Classical Heisenberg spins on the Shastry–Sutherland lattice, with J₁, J₂, J₃ and J₆

The infinite Shastry–Sutherland lattice has sites (1,−2), (−2,−1), (2,1), (−1,2), repeated with periods (6,0) and (0,6), with metric R² = x² + y². Each site has a classical unit vector S in three dimensions, and H = Σ J Sᵢ·Sⱼ, counting each pair once, with couplings labelled by symmetry class.

class | R² | example | pairs per site
1 | 8 | (4,−1) to (2,1) | 1/2
2 | 10 | (2,1) to (−1,2) | 2
3 | 20 | (−2,−1) to (2,1) | 1
6 | 36 | (−4,1) to (2,1) | 2

Bound the ground-state energy per site, E₀, for (J₁, J₂, J₃, J₆) = (−4, −1, −1, 1), (20, 4, 12, 7), (8, 1, −4, 2) and (3, −3, −1, 1).

Decimal bounds are rounded outwards (lower ones down, upper ones up). The field that saturates the spins is rounded up, and gaps come from the printed bounds.

The Luttinger–Tisza method relaxes |S| = 1 on every site to ⟨|S|²⟩ = 1 on average. The energy is then a quadratic form in Fourier modes, so E₀ ≥ min λ(k), where λ is the lowest eigenvalue of Λ = ½ Σ J e^(ik·r), summed over the separations r from one sublattice to another. Here k·r = ux + vy, and the sublattices are those of (2,1), (1,−2), (−1,2) and (−2,−1). The nonzero upper entries are
Λ₁₁ = Λ₂₂ = Λ₃₃ = Λ₄₄ = J₆(cos 6u + cos 6v)
Λ₁₂ = Λ₃₄ = (1/2)J₂(e^(i(−u+3v)) + e^(i(−u−3v)))
Λ₁₃ = Λ₂₄ = (1/2)J₂(e^(i(3u+v)) + e^(i(−3u+v)))
Λ₁₄ = (1/2)J₁ e^(i(2u−2v)) + (1/2)J₃(e^(i(2u+4v)) + e^(i(−4u−2v)))
Λ₂₃ = (1/2)J₁ e^(i(−2u−2v)) + (1/2)J₃(e^(i(4u−2v)) + e^(i(−2u+4v)))

Symmetric points of the zone, with some exact eigenvalues, are:
k₁ = (0°, 0°): (4J₆ − J₁ − 2J₃)/2 (×2), (J₁ − 4J₂ + 2J₃ + 4J₆)/2, (J₁ + 4J₂ + 2J₃ + 4J₆)/2
k₂ = (30°, 0°)
k₃ = (30°, 30°): (J₁ − 2J₃ − 4J₆)/2 (×2), (2J₃ − J₁ − 4J₆)/2 (×2)

For (−4, −1, −1, 1), in terms of each class's mean C = ⟨Sᵢ·Sⱼ⟩, the energy per site is E = −2C₁ − 2C₂ − C₃ + 2C₆ ≥ −7. A squared sum of the spins a, b, c, … of a cluster is never negative, and averaging it over the cluster's symmetry images constrains these means. Brackets give the classes of its pairs. Elaborate squares can do better than simple ones, but are listed only where they match the best bound from λ.
On the 4-site cluster a (1,−2), b (2,1), c (−1,2), d (1,4) [cd in class 1; ab, bc, bd in 2; ac in 3; ad in 6], L₁ = ⟨|a − b − c + 2d|²⟩ = 7 − 4C₁ − 4C₂ − 2C₃ + 4C₆ ≥ 0. So E + 7/2 = (1/2)L₁ ≥ 0.
In floating point, λ = −3, −2.2361, −3 at the symmetric points. The least found is −3.4041, at k = (17.9°, 17.9°). A grid of N steps along each reciprocal period misses at most B(2π/N)²/8, where B sums bounds on Λ's second derivatives in those phases. With B = 32/9, the grids N = 8, 64, 8192 (refined only where needed, in interval arithmetic) have the least λ = −3.3723, −3.4040, −3.40408, and so prove E₀ ≥ −3.65, −3.4083, −3.4041, in 0.4 s.
Coplanar spins at azimuth k·r + φ on the site at r (one φ for each sublattice), with k = (42.1°, 17.9°), φ = (0°, 72.3°, −167.7°, −95.4°), all at polar angle 90° (as whenever none is given), have C = (0.84100, 0.51166, 0.09745, −0.29904) and E ≤ −3.4008. So −3.4041 ≤ E₀ ≤ −3.4008. Relative to the size of the upper bound, the gaps were 106% (bonds), 2.9% (squares) and 0.097% (Luttinger–Tisza). The lower bound used only ⟨|S|²⟩ = 1, so it holds for every mode. The uniform mode has eigenvalue −3, so at magnetization M, E ≥ −3.4041 + 0.4041M², and a field h ≥ 0.81, which adds −hM, saturates the spins.

For (20, 4, 12, 7), E = 10C₁ + 8C₂ + 12C₃ + 14C₆ ≥ −44.
On the sites of L₁, L₂ = ⟨|2a + b + c + d|²⟩ = 7 + 2C₁ + 8C₂ + 4C₃ + 4C₆ ≥ 0.
On the triangle a (1,−2), b (−1,2), c (1,4) [bc in 1; ab in 3; ac in 6], L₃ = ⟨|a + b + c|²⟩ = 3 + 2C₁ + 2C₃ + 2C₆ ≥ 0. So E + 21 = L₂ + 4L₃ + 2(1 + C₆) ≥ 0.
Here λ = −8, −10.7703, −16 at the symmetric points. The least found is −18.7213, at k = (22.5°, 22.5°). With B = 226/9, the grids N = 8, 64, 8192 each have the least λ = −18.7213, and so prove E₀ ≥ −20.7, −18.752, −18.7214. The eigenvector there would need |S|² = (0.04, 1.96, 1.96, 0.04) on the sublattices.
Coplanar spins with k = (27.8°, 24.8°), φ = (0°, −82.8°, 116.7°, 33.9°) have C = (0.346093, −0.092284, −0.549015, −0.914472) and E ≤ −16.6681. Noncoplanar spins, optimized in the 36-site cell with periods (18,0), (0,18) (directions not listed), have C = (−0.37351, −0.04104, −0.60508, −0.49793) and E ≤ −18.2954. So −18.7214 ≤ E₀ ≤ −18.2954. The gaps were 140% (bonds), 15% (squares) and 2.3% (Luttinger–Tisza).

For (8, 1, −4, 2), E = 4C₁ + 2C₂ − 4C₃ + 4C₆ ≥ −14.
On a (1,−2), b (4,−1), c (2,1), d (−1,2), e (1,4) [bc, de in 1; ab, ac, cd, ce in 2; ad in 3; bd, be in a further class 5, with R² = 34; ae in 6], ⟨|2a + 2b + 2c − d + e|²⟩ = 14 + 6C₁ + 16C₂ − 4C₃ + 4C₆, so L₄ = 7 + 3C₁ + 8C₂ − 2C₃ + 2C₆ ≥ 0. So E + 12 = (1/4)L₄ + (13/4)(1 + C₁) + (7/2)(1 − C₃) + (7/2)(1 + C₆) ≥ 0.
Here λ = 2, −4.1231, −12 at the symmetric points. The least found is −12, at k₃.
Coplanar spins with k = (30°, 30°), φ = (0°, 180°, 120°, 180°) have C = (−1, 0, 1, −1) and E = −12. So E₀ = −12. The gaps were 17% (bonds) and 0 (squares).

For (3, −3, −1, 1), E = (3/2)C₁ − 6C₂ − C₃ + 2C₆ ≥ −21/2.
On the sites of L₁, L₅ = ⟨|a − b + c + 2d|²⟩ = 7 + 4C₁ − 8C₂ + 2C₃ + 4C₆ ≥ 0.
On (1,−2), (2,1), (1,4) [ab, bc in 2; ac in 6], L₆ = ⟨|a − b + c|²⟩ = 3 − 4C₂ + 2C₆ ≥ 0.
On a (1,−2), b (−4,1), c (2,1), d (−1,2), e (1,4) [de in 1; ac, bd, cd, ce in 2; ad in 3; ab, be in 5; ae, bc in 6], ⟨|2d + e − a − b − c|²⟩ = 8 + 4C₁ − 8C₂ − 4C₃, so L₇ = 2 + C₁ − 2C₂ − C₃ ≥ 0.
On the sites of L₄, ⟨|b + c + d − 2a − e|²⟩ = 8 − 8C₂ − 4C₃ + 4C₆, so L₈ = 2 − 2C₂ − C₃ + C₆ ≥ 0. So E + 21/4 = (1/8)L₅ + (5/8)L₆ + L₇ + (1/4)L₈ ≥ 0.
Here λ = −7/2, −3.3541, −9/2 at the symmetric points. The least found is −4.6629, at k = (21.3°, 21.3°). With B = 41/9, the grids N = 8, 64, 8192 have the least λ = −4.6548, −4.6624, −4.66289, and so prove E₀ ≥ −5.01, −4.6679, −4.6629. The eigenvector there would need |S|² = (0.36, 1.64, 1.64, 0.36) on the sublattices.
Coplanar spins with k = (30°, 30°), φ = (0°, 0°, −60°, 180°) have C = (−1, 0, 1, −1) and E = −9/2. Noncoplanar spins, optimized in the 24-site cell with periods (6,6), (18,−18) (directions not listed), have C = (−0.637069, 0.258025, 0.735081, −0.679636) and E ≤ −4.5981. So −4.6629 ≤ E₀ ≤ −4.5981. The gaps were 128% (bonds), 14% (squares) and 1.4% (Luttinger–Tisza).